Temple's inequality for a quadratic-plus-quartic potential in three dimensions

(a) A particle in three dimensions has H = −∇² + V with V = r⁴/2 − 2r² (ħ²/2m = 1). E₀ is its lowest energy with angular momentum ℓ = 1. Enclose E₀ from the mean and variance of H in simple states, with a proved bound on the next level.
(b) As in (a), with V = r⁴ − 2r².
(c) As in (a), with V = 9r⁴ − 2r².

Bounds are rounded outwards (lower ones down, upper ones up), and energy variances are rounded up. Gaps and percentages come from the rounded numbers as printed.

(a) Writing ψ = rYf(r), with Y a spherical harmonic, makes f a radial function in 5 dimensions, with ∇²f = f″ + 4f′/r and weight r⁴.

Let E₁ be the next level in this sector. The harmonic potential V₀ = 16r²/9 has levels eₙ = (4/3)(4n + 5). Since
  V − V₀ + 43/6 = r⁴/2 − 34r²/9 + 43/6 = (1/2)(r² − 34/9)² + 5/162 ≥ 0
min–max gives E₁ ≥ 12 − 43/6 = 29/6.

If E₁ ≥ ρ, then (H − E₀)(H − ρ) ≥ 0, so a state of mean energy η < ρ and variance σ² gives Temple's bounds η − σ²/(ρ − η) ≤ E₀ ≤ η. Take ρ = 29/6.

For f = φ = e^(−5r²/8), (H − 25/4)f = (r⁴/2 − 57r²/16)φ. Averaging over the normalized φ², ⟨rⁿ⁺²⟩/⟨rⁿ⟩ = 2(n + 5)/5, so ⟨r²⟩ = 2, ⟨r⁴⟩ = 28/5, ⟨r⁶⟩ = 504/25 and ⟨r⁸⟩ = 11088/125. Then
  (f, (H − 25/4)f) = ⟨r⁴/2 − 57r²/16⟩ = 14/5 − 57/8 = −173/40
  ‖(H − 25/4)f‖² = ⟨r⁸/4 − 57r⁶/16 + 3249r⁴/256⟩ = 2772/125 − 3591/50 + 22743/320 = 171423/8000
so η = 25/4 − 173/40 = 77/40 and σ² = 171423/8000 − (173/40)² < 2.73. Thus E₀ ≥ 77/40 − 2.73/(29/6 − 77/40) = 13769/13960 > 0.98.

So 0.98 ≤ E₀ ≤ 1.93, a gap of 26% of the height above the bottom of the well (3.61). Numerically (uncertified) E₀ ≈ 1.605. On the same scale the lower bound misses it by 17%, and the upper by 9.0%. Weinstein's η − σ, which is first order in σ, gives only E₀ ≥ 0.27 for this state.

(b) The harmonic potential V₀ = 4r² has levels eₙ = 2(4n + 5). Since
  V − V₀ + 9 = r⁴ − 6r² + 9 = (r² − 3)² ≥ 0
min–max gives E₁ ≥ 18 − 9 = 9.

Take ρ = 9.

For f = φ = e^(−7r²/8), (H − 35/4)f = (r⁴ − 81r²/16)φ. Averaging over the normalized φ², ⟨rⁿ⁺²⟩/⟨rⁿ⟩ = 2(n + 5)/7, so ⟨r²⟩ = 10/7, ⟨r⁴⟩ = 20/7, ⟨r⁶⟩ = 360/49 and ⟨r⁸⟩ = 7920/343. Then
  (f, (H − 35/4)f) = ⟨r⁴ − 81r²/16⟩ = 20/7 − 405/56 = −35/8
  ‖(H − 35/4)f‖² = ⟨r⁸ − 81r⁶/8 + 6561r⁴/256⟩ = 7920/343 − 3645/49 + 32805/448 = 481365/21952
so η = 35/4 − 35/8 = 35/8 and σ² = 481365/21952 − (35/8)² < 2.79. Thus E₀ ≥ 35/8 − 2.79/(9 − 35/8) = 27911/7400 > 3.77.

So 3.77 ≤ E₀ ≤ 4.38, a gap of 12% of the height above the bottom of the well (5.13). Numerically (uncertified) E₀ ≈ 4.134. On the same scale the lower bound misses it by 7.1%, and the upper by 4.8%. Weinstein's η − σ, which is first order in σ, gives only E₀ ≥ 2.70 for this state.

(c) The harmonic potential V₀ = 16r² has levels eₙ = 4(4n + 5). Since
  V − V₀ + 9 = 9r⁴ − 18r² + 9 = 9(r² − 1)² ≥ 0
min–max gives E₁ ≥ 36 − 9 = 27.

Take ρ = 27.

For f = φ = e^(−2r²), (H − 20)f = (9r⁴ − 18r²)φ. Averaging over the normalized φ², ⟨rⁿ⁺²⟩/⟨rⁿ⟩ = (n + 5)/8, so ⟨r²⟩ = 5/8, ⟨r⁴⟩ = 35/64, ⟨r⁶⟩ = 315/512 and ⟨r⁸⟩ = 3465/4096. Then
  (f, (H − 20)f) = ⟨9r⁴ − 18r²⟩ = 315/64 − 45/4 = −405/64
  ‖(H − 20)f‖² = ⟨81r⁸ − 324r⁶ + 324r⁴⟩ = 280665/4096 − 25515/128 + 2835/16 = 189945/4096
so η = 20 − 405/64 = 875/64 and σ² = 189945/4096 − (405/64)² = 405/64. Thus E₀ ≥ 875/64 − (405/64)/(27 − 875/64) > 13.19.

So 13.19 ≤ E₀ ≤ 13.68, a gap of 3.6% of the height above the bottom of the well (13.6). Numerically (uncertified) E₀ ≈ 13.474. On the same scale the lower bound misses it by 2.1%, and the upper by 1.5%. Weinstein's η − σ, which is first order in σ, gives only E₀ ≥ 11.15 for this state.